Raising a lower bound a few operators at a time: two empty orbitals and two lone pairs of the molecule [NH]=[Mg]

The molecule HMgN (SMILES [NH]=[Mg]). It lies in the xy plane. We keep 4 electrons in 4 localized RHF/def2-SVP orbitals, and freeze the other 16. Filled in the mean field: 1 = sp(N), 2 = pz(N). Empty: 3 = pz(Mg), 4 = p(Mg).

Let a_p and b_p remove an up and a down electron from orbital p, and E_pq = a_p†a_q + b_p†b_q. Then H = Σ h_pq E_pq + ½ Σ (pq|rs) (E_pq E_rs − δ_qr E_ps) is defined by these rounded integrals, with h_pq = h_qp and (pq|rs) = (qp|rs) = (rs|pq). Any others are set to zero. That can drop small repulsion integrals, apart from their mean field, which we add to h. With that and the rounding, this H is only a model of the active space. Energies are in millihartree.
h11 = −2391, h22 = −1920, h33 = −878, h44 = −834, h14 = 275, h23 = 325
(11|11) = 697, (11|22) = 559, (11|33) = 264, (11|44) = 287, (22|22) = 564, (22|33) = 268, (22|44) = 265, (33|33) = 256, (33|44) = 231, (44|44) = 249
(12|12) = 89, (13|13) = 13, (14|14) = 40, (23|23) = 50, (24|24) = 12, (34|34) = 14
(11|14) = −118, (11|23) = −120, (22|14) = −83, (22|23) = −116, (33|14) = −11, (33|23) = −8, (44|14) = −11, (44|23) = −13
(12|13) = −31, (12|24) = −7, (12|34) = 18, (13|24) = 6, (13|34) = −4, (14|23) = 35, (24|34) = 4

E₀ is the lowest energy of this finite-basis H for 4 electrons with total spin 0. ⟨H⟩ is linear in the moments γ_pq = ⟨E_pq⟩ and Γ(pq|rs) = ⟨E_pq E_rs⟩ − δ_qr γ_ps, the spin-free one- and two-electron reduced density matrices (RDMs). As H is real, we can take the state to be real, with γ_pq = γ_qp and Γ(pq|rs) = Γ(rs|pq) = Γ(qp|sr). Minimizing ⟨H⟩ over all values of the moments that meet a chosen set of necessary conditions is a semidefinite program, and gives a lower bound (the variational 2-RDM method, or bootstrap).

Our operators are the excitations E_pq, the triplet excitations M_pq = √6 b_p†a_q, the singlet pairs S_pq = b_q a_p + b_p a_q, the triplet pairs T_pq = √6 a_q a_p, the hole pairs S† and T†, and c_p = √2 a_p and c†. The square roots only clear fractions. Averaging a state over all directions of its spin leaves γ and Γ unchanged, so we always do so, for trial states too. Then γ and Γ determine the averages of our operators' products. Normal ordering gives
⟨E_pq†E_rs⟩ = δ_pr γ_qs + Γ(qp|rs)
⟨M_pq†M_rs⟩ = 3δ_pr γ_qs − Γ(qp|rs) − 2Γ(qs|rp)
⟨S_pq†S_rs⟩ = Γ(pr|qs) + Γ(ps|qr)
⟨T_pq†T_rs⟩ = Γ(pr|qs) − Γ(ps|qr)
For holes, add 2δ_pq w_rs + 2δ_rs w_pq − δ_ps w_rq − δ_rq w_ps to each Γ(pq|rs), where w = δ − γ.

The N-representability conditions that we impose are:
- Sum rules, two for the number of electrons and one for the total spin: R = Σ γ_pp − 4, R_pq = Σ_r Γ(pq|rr) − 3γ_pq and V_pq = Σ_r Γ(pr|rq) are zero.
- Box bounds: 0 ≤ γ_pp ≤ 2, 0 ≤ Γ(pp|qq) ≤ 4, and any other γ is within ±1 and Γ within ±2.
- ⟨A†A⟩ ≥ 0 for each single operator A above.
- The square O†O has ⟨O†O⟩ ≥ 0 for every real combination O of the operators in a chosen basis, so that their moment matrix ⟨A†B⟩ is positive semidefinite. It has a block for each type of operator, and the constant 1 counts as type E. Complete blocks give the P (S, T), Q (S†, T†) and G (E, M) conditions.

This H is small enough to diagonalize, so we do that first. To make a trial state, we take the main kets of the exact lowest state, and optimize and round their amplitudes. This trial state, which we don't normalize, gives an upper bound. In its kets, pq creates the singlet pair a_p†b_q† + a_q†b_p†, and pp creates a_p†b_p†.
ψ = 1000|11 22⟩ − 76|11 33⟩ + 38|11 23⟩ − 28|14 23⟩ − 24|22 44⟩ − 12|11 44⟩ + 11|14 22⟩ + 10|14 33⟩ − 6|22 33⟩ + 5|12 34⟩ + 5|23 44⟩
Its energy is U ≈ −5311.982, and its correlation energy, counted from its first ket, is 9.0. The orbitals hold 1.99, 1.98, 0.02 and 0.01 electrons. By the gap we mean U minus the lower bound, and by a gain or loss a rise or fall of the lower bound. We also solve with complete blocks beforehand, and use that bound and E₀ to judge our progress and decide when to stop.

We start with the operators that act only within orbitals {2, 3}:
Block E: 1, E22, E23, E32, E33
Block M: M22, M23, M32, M33
Block S: S22, S23, S33
Block S†: S22†, S23†, S33†
Block T: T23
Block T†: T23†
Block c: c2, c3
Block c†: c2†, c3†
The bound is then −7646.

At each step we look for single operators or small groups that would rule out the current minimizer, and shortlist them, mainly by cheap estimates that use ψ. We try each candidate by solving again, and keep the one that raises the bound most per operator. Those that we show or work through are picked afterwards: the winner, and a sample that favours large gains and violations. Choices are made before rounding, and ties or very near ties are broken arbitrarily. Gains, losses and computed bounds follow from the rounded gaps, so a very small gain or loss shows as zero. Moments, matrix entries, weights and other diagnostics are each rounded from unrounded values, so they can disagree in the last digits, or show as zero when small. Numbers are computed in floating point unless they are called proved. Proved bounds are rounded outwards, and the windows between them come from the printed numbers, as do percentages. By the minimizer we mean the optimal moments, taken near their analytic centre if they aren't unique.

The dual solution is a certificate: it writes ⟨H⟩ as the bound plus nonnegative terms, such as weighted squares. A term's slack is its value in ψ, so the slacks add up to the gap and show where the bound, or ψ, falls short. In a tight certificate, an operator's square can therefore have a large weight only if the operator nearly annihilates ψ. A certificate's split into squares isn't unique, so squares that we quote in different places can come from different splits.

Step 1. The gap is 2334. We try 22 candidates, and show 11.
Slack in each block or other part of the certificate, leaving out any that rounds to zero: box bounds 2329, single operators 5.
(a) The minimizer has Γ(13|34) = −2 (0.00 in ψ; coefficient −8 in ⟨H⟩, counting every term with this moment), Γ(14|33) = −2 (−0.01 in ψ; coefficient −22 in ⟨H⟩), γ33 = 0.01, γ44 = 0, Γ(11|44) = 0, Γ(14|41) = 0 and Γ(33|33) = 0.01. For O = M14 − M33,
⟨O†O⟩ = [3γ44 − 2Γ(11|44) − Γ(14|41)] + [3γ33 − 3Γ(33|33)] + 2[2Γ(13|34) + Γ(14|33)] = 0.00 + 0.00 − 12.00 = −12.00, against less than 0.1 in ψ.
Adding M14 would constrain Γ(14|33), Γ(14|32), Γ(14|23), Γ(12|34) and 3 more, whose box-bound terms have slack 287 + 141 + 132 + 72 + 37 = 669. It gains 213.
(b) The minimizer has Γ(14|32) = −2 (0.01 in ψ; coefficient 70 in ⟨H⟩) and Γ(23|32) = 0. For O = E14 + E23,
⟨O†O⟩ = [γ44 + Γ(14|41)] + [γ33 + Γ(23|32)] + 2Γ(14|32) = 0.00 + 0.01 − 4.00 = −3.99, against 0.06 in ψ.
Adding E14 would constrain Γ(14|33), Γ(14|32), Γ(14|23) and γ14, whose box-bound terms have slack 287 + 141 + 132 + 53 = 613. It gains 613.
Gains from other candidates: E11 → 427; M11 → 210; M12, M13 and M43 → 871; M13, M34 and M43 → 212; M41 → 103; M44 → 210; S11 and S14 → 366; S44 → 68; S11† → 328.
We keep E14, which moves an electron from p(Mg) to sp(N). To see why E14 and E32 go together, note that E14|14 23⟩ = 2 E32|11 22⟩ and E14|12 34⟩ = −E32|11 22⟩. In ψ, |14 23⟩, |12 34⟩ and |11 22⟩ have amplitudes −28, 5 and 1000, so they cancel in E14 + 0.061 E32. Its square averages to 0.0024 in ψ, against 0.0094 for E14 alone. The new certificate has E14 in the square of E14 + 0.29 E33 + 0.1 E23 + 0.1 E32 − 0.16 + …, with weight 338, and its cross terms with E14 supply all of the coefficient 70 of Γ(14|32) in ⟨H⟩.

Step 2. The gap is 1721. We try 22 candidates.
Slack by part: box bounds 1716, single operators 2, E 3.
Terms with most slack, taking at most one from each block: 207(2 + Γ(14|44)) has 415; 179(2 + Γ(23|44)) has 357.
The off-diagonal moments that lower the minimizer's energy most, relative to ψ, are Γ(11|14) = 2 (0.02 in ψ; coefficient −236 in ⟨H⟩), Γ(11|23) = 2 (0.14 in ψ; coefficient −240 in ⟨H⟩), Γ(12|12) = −2 (0.00 in ψ; coefficient 89 in ⟨H⟩) and Γ(12|31) = 2 (−0.07 in ψ; coefficient −62 in ⟨H⟩).
As a check, we then solve for each operator not yet in block E, with these gains: E11 → 854; E12 → 0; E13 → 0; E21 → 0; E24 → 0; E31 → 0; E34 → 0; E41 → 80; E42 → 0; E43 → 0; E44 → 854.
And for each not yet in block M: M11 → 210; M12 → 0; M13 → 0; M14 → 109; M21 → 0; M24 → 0; M31 → 0; M34 → 0; M41 → 35; M42 → 0; M43 → 0; M44 → 210.
And for each not yet in block S: S11 → 152; S12 → 0; S13 → 0; S14 → 90; S24 → 0; S34 → 0; S44 → 68.
And for each not yet in block S†: S11† → 328; S12† → 0; S13† → 0; S14† → 91; S24† → 0; S34† → 0; S44† → 42.
The best of these is also the best of our candidates. We keep E11, which counts the electrons in sp(N).

Step 3. The gap is 867. We try 22 candidates.
Off the diagonal, the energy is lowered most by Γ(12|12) = −2 (0.00 in ψ; coefficient 89 in ⟨H⟩), Γ(12|13) = 2 (0.00 in ψ; coefficient −62 in ⟨H⟩) and Γ(12|31) = 1.92 (−0.07 in ψ; coefficient −62 in ⟨H⟩).
As a check, we then solve for each operator not yet in block E, with these gains: E12 → 0; E13 → 0; E21 → 0; E24 → 0; E31 → 0; E34 → 0; E41 → 80; E42 → 0; E43 → 0; E44 → 0.
And for each not yet in block M: M11 → 140; M12 → 0; M13 → 0; M14 → 108; M21 → 0; M24 → 0; M31 → 0; M34 → 0; M41 → 33; M42 → 0; M43 → 0; M44 → 140.
And for each not yet in block S: S11 → 154; S12 → 0; S13 → 0; S14 → 90; S24 → 0; S34 → 0; S44 → 68.
And for each not yet in block S†: S11† → 328; S12† → 0; S13† → 0; S14† → 91; S24† → 0; S34† → 0; S44† → 42.
The best of these is also the best of our candidates. We keep S11†, which puts a singlet pair into sp(N). Since S11† puts an electron into the nearly full sp(N), it nearly annihilates ψ, and its square averages to only 0.0026 there. The new certificate has S11† in the square of S11† + 0.12 S22† − 0.09 S23† + …, with weight 181, and its cross terms with S11† supply all of the coefficient 89 of Γ(12|12) in ⟨H⟩.

Step 4. The gap is 539. We try 22 candidates, and show 10.
Terms with most slack: 70(2 + Γ(24|43)) has 140; 40(2 + Γ(14|14)) has 78; 36(2 + Γ(12|43)) has 72.
(a) The minimizer has Γ(13|42) = −2 (0.00 in ψ; coefficient 12 in ⟨H⟩) and Γ(12|43) = −2 (0.00 in ψ; coefficient 36 in ⟨H⟩). For A = S14† and B = S23†,
⟨A†A⟩ = 2 − γ11 − γ44 + Γ(11|44) + Γ(14|41) = 0.03
⟨A†B⟩ = Γ(12|43) + Γ(13|42) = −4, ⟨B†B⟩ = 2 − γ22 − γ33 + Γ(22|33) + Γ(23|32) = 0.01
So O = A + B has ⟨O†O⟩ = −8.0, against 0.02 in ψ.
Adding S14† would constrain Γ(12|43), Γ(12|42), Γ(13|42) and Γ(13|43), whose box-bound terms have slack 72 + 28 + 24 + 16 = 140. It gains 91.
(b) The minimizer has Γ(12|24) = 2 (−0.02 in ψ; coefficient −14 in ⟨H⟩), γ22 = 1.98, γ44 = 0.01, Γ(11|44) = 0.01, Γ(14|22) = −0.01, Γ(14|41) = 0.01 and Γ(22|22) = 1.98. For O = M14 + M22,
⟨O†O⟩ = [3γ44 − 2Γ(11|44) − Γ(14|41)] + [3γ22 − 3Γ(22|22)] − 2[2Γ(12|24) + Γ(14|22)] = 0.00 + 0.00 − 7.98 = −7.98, against 0.02 in ψ.
Adding M14 would constrain Γ(12|34), Γ(13|24) and Γ(12|24), whose box-bound terms have slack 72 + 25 + 12 = 109. It gains 108.
(c) The minimizer has Γ(12|31) = 1.91 (−0.07 in ψ; coefficient −62 in ⟨H⟩), γ11 = 1.99, γ33 = 0.02, Γ(11|11) = 1.97, Γ(11|23) = 0.18, Γ(22|33) = 0.01 and Γ(23|32) = 0.01. For O = M11 + M23,
⟨O†O⟩ = [3γ11 − 3Γ(11|11)] + [3γ33 − 2Γ(22|33) − Γ(23|32)] − 2[Γ(11|23) + 2Γ(12|31)] = 0.06 + 0.03 − 8.00 = −7.91, against 0.05 in ψ.
Adding M11 gains 140.
Gains from other candidates: E12, E13 and E24 → 192; M12, M24 and M34 → 204; M44 → 140; S14 → 90; S44† → 121; T13 and T24 → 71; T24 and T34 → 138.
We keep M11, which flips the spin in sp(N). The new certificate has M11 in the square of M23 − 0.61 M33 − 0.25 M22 + 0.25 M11 + …, with weight 74, and its cross terms with M11 supply 19 of the coefficient 89 of Γ(12|21) in ⟨H⟩.

Step 5. The gap is 399. We try 22 candidates, and show 10.
Slack by part: box bounds 394, single operators 1, E 3, S† 1.
Terms with most slack: 40(2 + Γ(14|14)) has 78; 36(2 + Γ(12|43)) has 72; 36(2 + Γ(12|34)) has 72.
(a) The minimizer has Γ(12|24) = 2 (−0.02 in ψ; coefficient −14 in ⟨H⟩), γ22 = 1.98, γ44 = 0.01, Γ(11|44) = 0.01, Γ(14|22) = −0.01, Γ(14|41) = 0.01 and Γ(22|22) = 1.98. For O = M14 + M22,
⟨O†O⟩ = [3γ44 − 2Γ(11|44) − Γ(14|41)] + [3γ22 − 3Γ(22|22)] − 2[2Γ(12|24) + Γ(14|22)] = 0.00 + 0.00 − 7.98 = −7.98, against 0.02 in ψ.
Adding M14 would constrain Γ(12|34), Γ(13|24) and Γ(12|24), whose box-bound terms have slack 72 + 25 + 12 = 109. It gains 108.
(b) The minimizer has Γ(24|34) = −2 (0.00 in ψ; coefficient 8 in ⟨H⟩) and Γ(14|14) = −2 (−0.05 in ψ; coefficient 40 in ⟨H⟩). For A = S11†, B = S23† and C = S44†,
⟨A†A⟩ = 4 − 4γ11 + 2Γ(11|11) = 0.00
⟨A†B⟩ = 2Γ(12|13) = 0.00, ⟨B†B⟩ = 2 − γ22 − γ33 + Γ(22|33) + Γ(23|32) = 0.01
⟨A†C⟩ = 2Γ(14|14) = −4, ⟨B†C⟩ = 2Γ(24|34) = −4, ⟨C†C⟩ = 4 − 4γ44 + 2Γ(44|44) = 3.94
So O = A + B + C has ⟨O†O⟩ = −12, against 3.8 in ψ.
Adding S44† would constrain Γ(14|14), Γ(34|34), Γ(24|24) and Γ(24|34), whose box-bound terms have slack 78 + 28 + 24 + 16 = 146. It gains 121.
(c) The minimizer has Γ(13|42) = −2 (0.00 in ψ; coefficient 12 in ⟨H⟩), Γ(13|24) = −2 (0.04 in ψ; coefficient 12 in ⟨H⟩), Γ(24|24) = −2 (−0.02 in ψ; coefficient 12 in ⟨H⟩), γ33 = 0.02, Γ(13|31) = −0.02 and Γ(24|42) = −0.01. For O = E13 + E24 + 0.7 E42,
⟨O†O⟩ = [γ33 + Γ(13|31)] + [γ44 + Γ(24|42)] + 0.49[γ22 + Γ(24|42)] + 2Γ(13|42) + 1.4Γ(13|24) + 1.4Γ(24|24) = 0.00 + 0.00 + 0.97 − 4.00 − 2.80 − 2.80 = −8.63, against 1.0 in ψ.
Adding E13, E24 and E42 would constrain Γ(13|24), Γ(13|42) and Γ(24|24), whose box-bound terms have slack 25 + 24 + 24 = 73. They gain 70, though none of them helps alone.
Gains from other candidates: E41 → 80; M12, M24 and M43 → 112; M13 and M24 → 84; S14 → 90; S14† → 91; T12, T13 and T24 → 82; T13, T24 and T34 → 82.
We keep S44†, which puts a singlet pair into p(Mg).

In tables, O combines the new operators, and perhaps some already in the basis, so that its square has a negative average at the minimizer.

Step 6. The gap is 277.8. We try 22 candidates, and show 6.
Off the diagonal, the energy is lowered most by Γ(12|43) = −2 (0.00 in ψ; coefficient 36 in ⟨H⟩), Γ(12|34) = −2 (−0.01 in ψ; coefficient 36 in ⟨H⟩) and Γ(12|24) = 2 (−0.02 in ψ; coefficient −14 in ⟨H⟩).
The minimizer has Γ(13|43) = 2 (0.00 in ψ; coefficient −8 in ⟨H⟩), γ33 = 0.01, γ44 = 0.01, Γ(11|33) = 0.02, Γ(13|31) = −0.01, Γ(33|44) = 0 and Γ(34|43) = 0. For O = M13 + M34,
⟨O†O⟩ = [3γ33 − 2Γ(11|33) − Γ(13|31)] + [3γ44 − 2Γ(33|44) − Γ(34|43)] − 6Γ(13|43) = 0.00 + 0.03 − 12.00 = −11.97, against less than 0.1 in ψ.
Adding M13 and M34 would constrain Γ(13|43), whose box-bound term has slack 16. They gain 16.0, though neither helps alone.
Other candidates:
add | O | ⟨O†O⟩ | in ψ | gain
M14 | M14 + M22 | −8.0 | 0.02 | 106.9
M41 | M22 − M23 + 0.8 M41 | −9.3 | 3.9 | 34.2
S14 | S14 + S23 | −8.0 | 0.02 | 89.9
S14† | S14† + S23† | −8.0 | 0.02 | 91.9
T12†, T13†, T24† | T24† − 0.7 T12† + 0.7 T13† | −5.6 | 0.04 | 83.1
We keep M14, which moves an electron from p(Mg) to sp(N) and flips its spin. Since M14 puts an electron into the nearly full sp(N), it nearly annihilates ψ, and its square averages to only 0.0039 there. The new certificate has M14 in the square of M14 + 0.26 M11 − 0.15 M23 − 0.05 M32 + …, with weight 58, and its cross terms with M14 supply all of the coefficient 36 of Γ(12|34) in ⟨H⟩.

Step 7. The gap is 170.9. We try 22 candidates.
Terms with most slack: 36(2 + Γ(12|43)) has 72; 14(2 − Γ(12|42)) has 28; the square of S11† + 0.8 S44† + 0.77 S33† + 0.63 S23† + … with weight 5.8 has 25.
Off the diagonal, the energy is lowered most by Γ(12|43) = −2 (0.00 in ψ; coefficient 36 in ⟨H⟩), Γ(12|42) = 2 (0.00 in ψ; coefficient −14 in ⟨H⟩), Γ(34|34) = −1.98 (0.00 in ψ; coefficient 14 in ⟨H⟩) and Γ(13|42) = −2 (0.00 in ψ; coefficient 12 in ⟨H⟩).
As a check, we then solve for each operator not yet in block E, with these gains: E12 → 0.0; E13 → 0.0; E21 → 0.0; E24 → 0.0; E31 → 0.0; E34 → 0.0; E41 → 3.4; E42 → 0.0; E43 → 0.0; E44 → 0.0.
And for each not yet in block M: M12 → 0.0; M13 → 0.0; M21 → 0.0; M24 → 0.0; M31 → 0.0; M34 → 0.0; M41 → 1.7; M42 → 0.0; M43 → 0.0; M44 → 0.0.
And for each not yet in block S: S11 → 0.6; S12 → 0.0; S13 → 0.0; S14 → 90.3; S24 → 0.0; S34 → 0.0; S44 → 23.8.
And for each not yet in block S†: S12† → 0.0; S13† → 0.0; S14† → 91.9; S24† → 0.0; S34† → 0.0.
The best of these is also the best of our candidates. We keep S14†, which puts a singlet pair into sp(N) and p(Mg).

Step 8. The gap is 79.0. We try 22 candidates, and show 7.
Slack by part: box bounds 48, single operators 1, E 3, M 1, S† 26.
Terms with most slack: 24(2 + Γ(12|43)) has 48; the square of S11† + 0.8 S44† + 0.77 S33† + 0.6 S23† + … with weight 5.8 has 25.
Off the diagonal, the energy is lowered most by Γ(12|43) = −2 (0.00 in ψ; coefficient 36 in ⟨H⟩), Γ(34|34) = −1.97 (0.00 in ψ; coefficient 14 in ⟨H⟩) and γ23 = 0.03 (0.07 in ψ; coefficient 650 in ⟨H⟩).
The minimizer has Γ(12|43) = −2 (0.00 in ψ; coefficient 36 in ⟨H⟩), γ22 = 1.99, γ44 = 0.02, Γ(12|21) = −1.97 and Γ(34|43) = 0. For O = E12 + E34,
⟨O†O⟩ = [γ22 + Γ(12|21)] + [γ44 + Γ(34|43)] + 2Γ(12|43) = 0.02 + 0.02 − 4.00 = −3.96, against 0.01 in ψ.
Adding E12 and E34 would constrain Γ(12|43), whose box-bound term has slack 48. They gain 47.6, though neither helps alone.
Other candidates:
add | O | ⟨O†O⟩ | in ψ | gain
E21, E43 | E21 + E43 | −4.0 | 0.03 | 47.7
E34, E43 | E34 + E43 | −3.9 | 0.03 | 21.5
M12, M34 | M12 + M34 | −3.9 | 0.02 | 45.9
M21, M43 | M21 + M43 | −3.9 | 0.10 | 45.6
T14 | T14 + T23 | −8.0 | <0.01 | 47.9
T14† | T14† + T23† | −8.0 | <0.01 | 47.9
We keep T14, which takes a triplet pair from sp(N) and p(Mg).

Step 9. The gap is 31.1. We try 22 candidates, and show 3.
Slack by part: single operators 0.9, E 2.8, M 1.5, S† 25.9.
Terms with most slack: the square of S11† + 0.8 S44† + 0.77 S33† + 0.57 S23† + … with weight 5.8 has 25.
(a) The minimizer has Γ(34|34) = −1.97 (0.00 in ψ; coefficient 14 in ⟨H⟩), γ33 = 0.01, γ44 = 0.02, Γ(33|44) = 0 and Γ(34|43) = 0. For O = M34 − M43,
⟨O†O⟩ = [3γ44 − 2Γ(33|44) − Γ(34|43)] + [3γ33 − 2Γ(33|44) − Γ(34|43)] + 6Γ(34|34) = 0.06 + 0.03 − 11.82 = −11.73, against 0.1 in ψ.
Adding M34 and M43 gains 21.4, though neither helps alone.
(b) For O = E34 + E43,
⟨O†O⟩ = [γ44 + Γ(34|43)] + [γ33 + Γ(34|43)] + 2Γ(34|34) = 0.02 + 0.01 − 3.94 = −3.91, against 0.03 in ψ.
Adding E34 and E43 gains 21.4, though neither helps alone.
(c) The minimizer has Γ(33|33) = 0.01 and Γ(44|44) = 0.01. For O = S33 + S44,
⟨O†O⟩ = 2Γ(33|33) + 2Γ(44|44) + 4Γ(34|34) = 0.02 + 0.02 − 7.88 = −7.84, against 0.04 in ψ.
Adding S44 gains 23.3.
We keep S44, which takes a singlet pair from p(Mg).

Steps 10 to 17, showing only what we keep:
step | gap | add | O | ⟨O†O⟩ | in ψ | gain
10 | 7.82 | E41 | E23 + 0.1 E32 + 0.1 E41 − 0.05 E11 | −0.015 | 0.0063 | 4.05
11 | 3.77 | S12†, S34† | S12† + 0.1 S34† | −0.020 | 0.0081 | 2.06
12 | 1.706 | S14 | S14 − S33 | −0.39 | 0.032 | 0.577
13 | 1.129 | S13† | S12† − 0.8 S13† | −0.0069 | 0.0023 | 0.367
14 | 0.762 | E13, E24 | E13 + E24 | −0.011 | 0.0013 | 0.196
15 | 0.566 | E42 | E13 − 0.03 E42 | −0.0020 | 0.00047 | 0.145
16 | 0.421 | E12 | E13 + 0.5 E12 | −0.0013 | 0.0010 | 0.098
17 | 0.323 | S24† | S12† − 0.3 S24† + 0.03 S34† | −0.0013 | 0.00030 | 0.065

With 19 operators added, the bound is −5312.240 and the gap is 0.258. We stop here, because little is left to gain in this way.

If a square averages to −v at the minimizer, forcing it up to zero should raise the bound by about kv²/2, where k is its stiffness. A new operator often gains more than that, since it allows other squares too. One extra solve gives the stiffness of every square: 1/k = gᵀ(∇²Φ)⁻¹g, where g is the gradient of that average with respect to the independent moments, and Φ = −μ Σ log det is the interior-point solver's barrier, summed over the blocks and scalar inequalities, at the central path's point with μ = gap/200. These estimates can be a poor guide, so we leave them out at steps where box bounds account for much of the gap, and out of a step's table, or its set of worked examples, if that has an estimate far above the gap.

To judge what completing one block would gain, we can add up kv²/2 over the negative eigenvectors that it would have at the last minimizer:
block | lowest eigenvalue | Σ kv²/2 | gain
E | −0.0025 | 0.17 | 0.168
M | −0.0066 | 0.14 | 0.159
S | −0.0027 | 0.13 | 0.083
T | −0.0013 | 0.016 | 0.020
T† | −0.0013 | 0.016 | 0.020
Completing every block, which gives all of P, Q and G, would leave a gap of 0.038. Adding the T1 and T2 conditions as well, ⟨O†O + OO†⟩ ≥ 0 for every cubic O, would leave 0.002.

To see which of the first 16 choices still matter, we take each out of the final basis in turn:
operators | gain when added | loss if removed now
E14 | 613 | 20.56
E11 | 854 | 0.126
S11† | 328 | 330
M11 | 140 | 0.002
S44† | 121 | 1.462
M14 | 106.9 | 0.387
S14† | 91.9 | 0.188
T14 | 47.9 | 0.187
S44 | 23.3 | 24.63
E41 | 4.05 | 1.857
S12†, S34† | 2.06 | 2.488
S14 | 0.577 | 0.142
S13† | 0.367 | 0.340
E13, E24 | 0.196 | 0.440
E42 | 0.145 | 0.163
E12 | 0.098 | 0.092

For a proof in whole numbers, we take the conditions that we chose, and leave out operators or split blocks wherever that loses little. We then search for whole numbers near their sum-of-squares certificate for 400⟨H⟩, by lattice reduction and simulated annealing, having found nothing good enough for 100⟨H⟩. Each Gram matrix Z below is given by its lower triangle. It is positive semidefinite, since in Gaussian elimination every pivot is positive, and so Σ Z_AB ⟨A†B⟩ ≥ 0.

E14: 125242
1: 78590 71186
E23: 9290 2790 47367
E22: −35032 −33307 9750 18189
E33: −9852 −17811 16486 12422 12233
E11: −6007 −3267 −13110 −1530 −4053 3745
E32: 7402 4395 4069 −1129 726 −1310 703
E41: 3702 2141 2969 −319 706 −909 422 265
Pivots: 125242, 21870, 46255, 17, 5.9, 0.01, 0.06, 0.02

E13: 68321
E12: 14380 3074
E24: 6760 1618 2889
E42: −1084 −225 −66 18
Pivots: 68321, 47, 1415, 0.03

M22: 18736
M33: 14010 10555
M23: 8347 6086 4049
M14: −5912 −4292 −2912 2126
M32: −414 −302 −201 145 10
Pivots: 18736, 79, 24, 25, 0.009

S44: 8300
S33: 1318 2812
S14: 2095 −515 820
S23: 1240 1019 34 465
S22: 228 203 4 86 17
Pivots: 8300, 2603, 15, 12, 0.006

S11†: 82591
S22†: 8900 38232
S23†: −6200 −14081 5297
S14†: −16280 −2213 1386 3241
S33†: 1300 2461 −933 −285 165
S44†: 2149 1005 −440 −433 82 72
Pivots: 82591, 37273, 4.9, 26, 0.007, 0.009

S12†: 107196
S13†: −28564 7717
S24†: −5218 1376 258
S34†: 3774 −1003 −184 133
Pivots: 107196, 106, 2.0, 0.06

T14: 12087
T23: 5780 3885
Pivots: 12087, 1121

Sum rules: −330446 R + 58303 R11 + 2914 R14 + 61161 R22 − 10032 R23 + 47686 R33 + 44581 R44 − 87830 V11 − 18362 V14 + 13160 V22 + 3568 V23 + 16992 V33 − 11525 V44
Subtract the averages of all these from 400⟨H⟩. For example, these coefficients of 400⟨H⟩ split as follows:
γ14: 220000 = 149448 (E) + 79294 (S†) − 8742 (sum rules)
γ23: 260000 = 64082 (E) + 48270 (M) + 117552 (S†) + 30096 (sum rules)
Γ(11|23): −96000 = −28840 (E) − 57128 (S†) − 10032 (sum rules)
Γ(12|21): 35600 = 3074 (E) + 107196 (S†) − 74670 (sum rules)
Γ(14|22): −66400 = −70702 (E) + 11824 (M) − 10436 (S†) + 2914 (sum rules)
Γ(14|23): 28000 = 20742 (E) − 290 (M) + 7548 (S†)
Γ(22|23): −92800 = 17242 (E) − 47598 (M) + 344 (S) − 56324 (S†) − 6464 (sum rules)
Γ(23|23): 20000 = 8138 (E) + 1206 (M) + 812 (S) + 9844 (S†)
The remainder is −2124894 − 3γ11 + 20Γ(11|44), which by the box bounds is at least −2124900.
So E₀ ≥ −2124900/400. The computed bound was −5312.240, so this shorter proof gives up 0.010.

With the trial state, we have proved −5312.250 ≤ E₀ ≤ −5311.982, a window of 0.268, or 3.0% of ψ's correlation energy. Our earlier diagonalization gave E₀ ≈ −5311.984, so the lower bound is off by 0.266 and the upper by 0.002.